Cutting an open chain of 12 sites into fragments: lower bounds in the Hubbard model

The 12 sites have one orbital each, and the 11 bonds are 1–2–…–12. The Hamiltonian is H = −t Σ hᵢⱼ + U Σ nᵢ↑nᵢ↓, where hᵢⱼ = Σσ (c†ᵢσ cⱼσ + h.c.) hops along a bond. Here t = 1 and U = 3, so energies are in units of t.

We bound E₀, the lowest energy of this finite lattice model with 12 electrons, using interacting pieces of at most four sites.

Bounds are rounded outwards (lower ones down, upper ones up), unless marked “about”. Gaps and percentages come from the printed numbers.

From above, the best determinant found, which breaks spin symmetry with |n↑ − n↓| up to 0.78, gives −6.601 and a Lanczos vector of spin 0 over 853,776 determinants gives E₀ ≤ −7.844, with a hopping energy of −12.4. For a lower bound, put xᵢ = nᵢ − 1 and qᵢ = xᵢ²/2. Since Σxᵢ = 0, the on-site terms equal 3Σqᵢ. If H is cut into pieces, E₀ is at least the sum of their lowest eigenvalues, each taken over all electron numbers N and spins S (Anderson's bound).

Start with the bonds. Each term is shared equally among those of the 11 pieces that contain it. Like pieces share a row.

piece | how many | N, S | energy ≥
−h₁₂ + 3q₁ + (3/2)q₂ | 2 | 2, 0 | −1.1697
−h₂₃ + (3/2)(q₂ + q₃) | 9 | 2, 0 | −1.3861

So E₀ ≥ −2×1.1697 − 9×1.3861 = −14.8143. The pieces' ground states disagree: ⟨q₂⟩ is 0.127 in {1, 2} but 0.162 in {2, 3} (the symmetry-averaged trial state has 0.130). Moving a little of a term to the piece where it contributes the higher energy raises the sum.

The next table tunes the shares, then adds a free-electron piece that spans the whole graph (its minimum is −Σ|one-electron levels|), and then lets overlapping pieces trade terms Sᵢ·Sⱼ, xᵢxⱼ and longer hops that cancel in the sum. A piece that lies inside a larger one is dropped.

pieces | how many | sites in each | equal | tuned | free piece | trades | gap/hopping energy | seconds
bonds | 11 | 2 | −14.82 | −14.77 | −12.12 | −12.12 | 34% | 0.2
stars (a site and its neighbours) | 10 | 3 | −9.87 | −9.07 | −9.07 | −9.03 | 9.6% | 0.4
connected sets of four | 9 | 4 | −9.95 | −8.69 | −8.69 | −8.36 | 4.2% | 0.8

For the connected sets of four, the three steps remove 60%, 0% and 16% of the equal shares' gap. Without the free piece, the tuned bonds do worse than simply dropping U, which gives about −14.59.

Here is a whole certificate on the connected sets of four, with the shares from the column “trades” rounded. Copies are images under the symmetry (1↔12, 2↔11, 3↔10, 4↔9, 5↔8, 6↔7). A piece's slack is its mean in the symmetry-averaged trial state less its bound.

piece | copies | N, S | energy ≥ | slack
−0.98h₁₂ − 0.02h₁₄ − 0.75h₂₃ − 0.38h₃₄ + 3q₁ + 3.04q₂ + 1.98q₃ + 0.06q₄ + 0.08x₂x₃ − 0.13x₂x₄ − 0.4x₃x₄ + 0.14S₂·S₃ + 0.19S₂·S₄ − 0.33S₃·S₄ | 2 | 4, 0 | −1.415 | 0.026
−0.21h₂₃ − 0.06h₂₅ − 0.31h₃₄ − 0.33h₄₅ − 0.04q₂ + 1.11q₃ + 1.52q₄ − 0.07q₅ − 0.08x₂x₃ + 0.13x₂x₄ + 0.52x₃x₄ − 0.04x₃x₅ − 0.24x₄x₅ − 0.14S₂·S₃ − 0.19S₂·S₄ + 0.28S₃·S₄ − 0.03S₃·S₅ + 0.01S₄·S₅ | 2 | 4, 0 | −0.723 | 0.037
−0.27h₃₄ − 0.08h₃₆ − 0.32h₄₅ − 0.25h₅₆ − 0.09q₃ + 1.42q₄ + 1.38q₅ − 0.02q₆ − 0.12x₃x₄ + 0.04x₃x₅ + 0.38x₄x₅ − 0.19x₅x₆ + 0.05S₃·S₄ + 0.03S₃·S₅ + 0.11S₄·S₅ − 0.02S₄·S₆ − 0.1S₅·S₆ | 2 | 4, 0 | −0.608 | 0.049
−0.3(h₄₅ + h₆₇) − 0.08h₄₇ − 0.4h₅₆ + 1.71q₅ + 1.62q₆ − 0.04q₇ − 0.14x₄x₅ + 0.38x₅x₆ − 0.17x₆x₇ − 0.12S₄·S₅ + 0.02S₄·S₆ + 0.16S₅·S₆ − 0.03S₅·S₇ − 0.04S₆·S₇ | 2 | 4, 0 | −0.690 | 0.033
−0.27(h₅₆ + h₇₈) − 0.08h₅₈ − 0.32h₆₇ − 0.02(q₅ + q₈) + 1.44(q₆ + q₇) − 0.19(x₅x₆ + x₇x₈) + 0.34x₆x₇ − 0.06(S₅·S₆ + S₇·S₈) + 0.03(S₅·S₇ + S₆·S₈) + 0.08S₆·S₇ | 1 | 4, 0 | −0.555 | 0.042
−0.02(h₁₂ + h₁₁,₁₂) + 0.02(h₁₄ + h₉,₁₂) − 0.04(h₂₃ + h₃₄ + h₉,₁₀ + h₁₀,₁₁) + 0.06(h₂₅ + h₈,₁₁) + 0.08(h₃₆ + h₄₇ + h₅₈ + h₆₉ + h₇,₁₀) − 0.05(h₄₅ + h₈₉) − 0.08(h₅₆ + h₆₇ + h₇₈) | 1 | free | −0.977 | 0.228

So E₀ ≥ −2×1.415 − 2×0.723 − 2×0.608 − 2×0.690 − 0.555 − 0.977 = −8.404. The slacks of all copies add up to 0.560, which is this certificate's gap, and 41% of that lies in the free piece. The best entry in the table of all the cuts gives −8.36 ≤ E₀ ≤ −7.844.